Uncertainty principles compared for a three-term power-law potential in four dimensions

(a) A particle in four dimensions has H = −∇² + V with V = r/2 + 10/r + 7/r² (ħ²/2m = 1). E₀ is its lowest energy with angular momentum ℓ = 2. Find which inequalities for the kinetic energy T bound E₀, and how well.
(b) As in (a), with V = r/2 + 16/r + 7/r².

Bounds are rounded outwards (lower ones down, upper ones up). Gaps and percentages come from the rounded numbers as printed.

(a) Writing ψ = r²Yf(r), with Y a spherical harmonic, makes f a radial function in 8 dimensions, with ∇²f = f″ + 7f′/r and weight r⁷.

The radial field r^q has divergence (q + 7)r^(q − 1), so Cauchy–Schwarz gives 4T⟨r^(2q)⟩ ≥ (q + 7)²⟨r^(q − 1)⟩². The power means ⟨r^k⟩^(1/k) grow with k.

Hardy, q = −1. T ≥ 9⟨1/r²⟩, so H ≥ U = r/2 + 10/r + 16/r², and
  r²(U − 713/140) = r³/2 − 713r²/140 + 10r + 16 = (r − 28/5)²(r/2 + 71/140) + 12/125 ≥ 0
gives E₀ ≥ 713/140 > 5.0928.

Coulomb, q = 0. With s = 1/⟨1/r⟩, T ≥ 49/(4s²), while ⟨r⟩ ≥ s, ⟨1/r⟩ = 1/s and ⟨1/r²⟩ ≥ 1/s². So ⟨H⟩ ≥ F = s/2 + 10/s + 77/(4s²), and
  s²(F − 1039/200) = s³/2 − 1039s²/200 + 10s + 77/4 = (s − 29/5)²(s/2 + 11/28) + (297/1400)(s − 16/3)² ≥ 0
gives E₀ ≥ 1039/200 = 5.195.

Intermediate, q = 1/2. With s = ⟨r⟩, ⟨1/√r⟩² ≥ 1/s and T ≥ 225/(16s²), while ⟨r⟩ = s, ⟨1/r⟩ ≥ 1/s and ⟨1/r²⟩ ≥ 1/s². So ⟨H⟩ ≥ F = s/2 + 10/s + 337/(16s²), and
  s²(F − 1049/200) = s³/2 − 1049s²/200 + 10s + 337/16 = (1/2)s(s − 29/5)² + (111/200)(s − 682/111)² + 4927/44400 ≥ 0
gives E₀ ≥ 1049/200 = 5.245.

Heisenberg, q = 1. With s = √⟨r²⟩, T ≥ 16/s². But ⟨r⟩ ≤ s points the wrong way for r/2, so the minimum of s/2 + 10/s + 23/s², about 5.305, is not shown to be a bound.

Upper bound. The mean energy of any trial state is at least E₀. The state f = r e^(−a²r²/2) has ⟨rⁿ⁺²⟩/⟨rⁿ⟩ = (n + 10)/(2a²) and ⟨r⟩ = 315√π/(256a), and kinetic energy 13a²/4. So ⟨H⟩ = 13a²/4 + 315√π/(512a) + 175√π·a/64 + 7a²/4, which has a minimum near a = 0.359, and a = 7/20 gives E₀ ≤ 637/1600 + 225√π/128 + 245√π/256 + 343/1600 < 5.4245.

A more flexible state does better. Take f = (1 + r/2)φ with φ = r^(15/2) e^(−2r), so that f′/φ = −r + 9/4 + 15/(2r). Averaging over the normalized φ², ⟨rⁿ⁺¹⟩/⟨rⁿ⟩ = (n + 23)/4, so ⟨1/r²⟩ = 8/231, ⟨1/r⟩ = 2/11, ⟨r⟩ = 23/4, ⟨r²⟩ = 69/2 and ⟨r³⟩ = 1725/8. Then
  norm = ⟨r²/4 + r + 1⟩ = 69/8 + 23/4 + 1 = 123/8
  kinetic = ⟨r² − 9r/2 − 159/16 + 135/(4r) + 225/(4r²)⟩ = 69/2 − 207/8 − 159/16 + 135/22 + 150/77 = 8343/1232
  potential = ⟨r³/8 + r²/2 + 3r + 47/4 + 17/r + 7/r²⟩ = 1725/64 + 69/4 + 69/4 + 47/4 + 34/11 + 8/33 = 14695/192
and E₀ ≤ (8343/1232 + 14695/192)/(123/8) < 5.4185.

So 5.2450 ≤ E₀ ≤ 5.4185, a gap of 27% of the height above the bottom of the well (0.635). Numerically (uncertified) E₀ ≈ 5.41494. On the same scale the lower bounds 5.0928, 5.1950 and 5.2450 miss it by 51%, 35% and 27%, and the upper bounds 5.4245 and 5.4185 by 1.5% and 0.56%.

(b) Hardy, q = −1. T ≥ 9⟨1/r²⟩, so H ≥ U = r/2 + 16/r + 16/r², and
  r²(U − 73/12) = r³/2 − 73r²/12 + 16r + 16 = (r − 13/2)²(r/2 + 11/32) + (7/96)(r − 9/2)² ≥ 0
gives E₀ ≥ 73/12 > 6.0833.

Coulomb, q = 0. With s = 1/⟨1/r⟩, T ≥ 49/(4s²), while ⟨r⟩ ≥ s, ⟨1/r⟩ = 1/s and ⟨1/r²⟩ ≥ 1/s². So ⟨H⟩ ≥ F = s/2 + 16/s + 77/(4s²), and
  s²(F − 4067/660) = s³/2 − 4067s²/660 + 16s + 77/4 = (s − 33/5)²(s/2 + 289/660) + 22/125 ≥ 0
gives E₀ ≥ 4067/660 > 6.1621.

Intermediate, q = 1/2. With s = ⟨r⟩, ⟨1/√r⟩² ≥ 1/s and T ≥ 225/(16s²), while ⟨r⟩ = s, ⟨1/r⟩ ≥ 1/s and ⟨1/r²⟩ ≥ 1/s². So ⟨H⟩ ≥ F = s/2 + 16/s + 337/(16s²), and
  s²(F − 31/5) = s³/2 − 31s²/5 + 16s + 337/16 = (s − 20/3)²(s/2 + 7/15) + 139/432 ≥ 0
gives E₀ ≥ 31/5 = 6.2.

Heisenberg, q = 1. With s = √⟨r²⟩, T ≥ 16/s². But ⟨r⟩ ≤ s points the wrong way for r/2, so the minimum of s/2 + 16/s + 23/s², about 6.250, is not shown to be a bound.

Upper bound. Take f = φ = r¹⁰ e^(−2r), so that f′/φ = 10/r − 2. Averaging over the normalized φ², ⟨rⁿ⁺¹⟩/⟨rⁿ⟩ = (n + 28)/4, so ⟨1/r²⟩ = 8/351, ⟨1/r⟩ = 4/27 and ⟨r⟩ = 7. Then
  kinetic = ⟨4 − 40/r + 100/r²⟩ = 4 − 160/27 + 800/351 = 124/351
  potential = ⟨r/2 + 16/r + 7/r²⟩ = 7/2 + 64/27 + 56/351 = 1411/234
and E₀ ≤ 124/351 + 1411/234 = 4481/702 < 6.3832.

So 6.2000 ≤ E₀ ≤ 6.3832, a gap of 35% of the height above the bottom of the well (0.519). Numerically (uncertified) E₀ ≈ 6.37984. On the same scale the lower bounds 6.0833, 6.1621 and 6.2000 miss it by 57%, 42% and 35%, and the upper by 0.65%.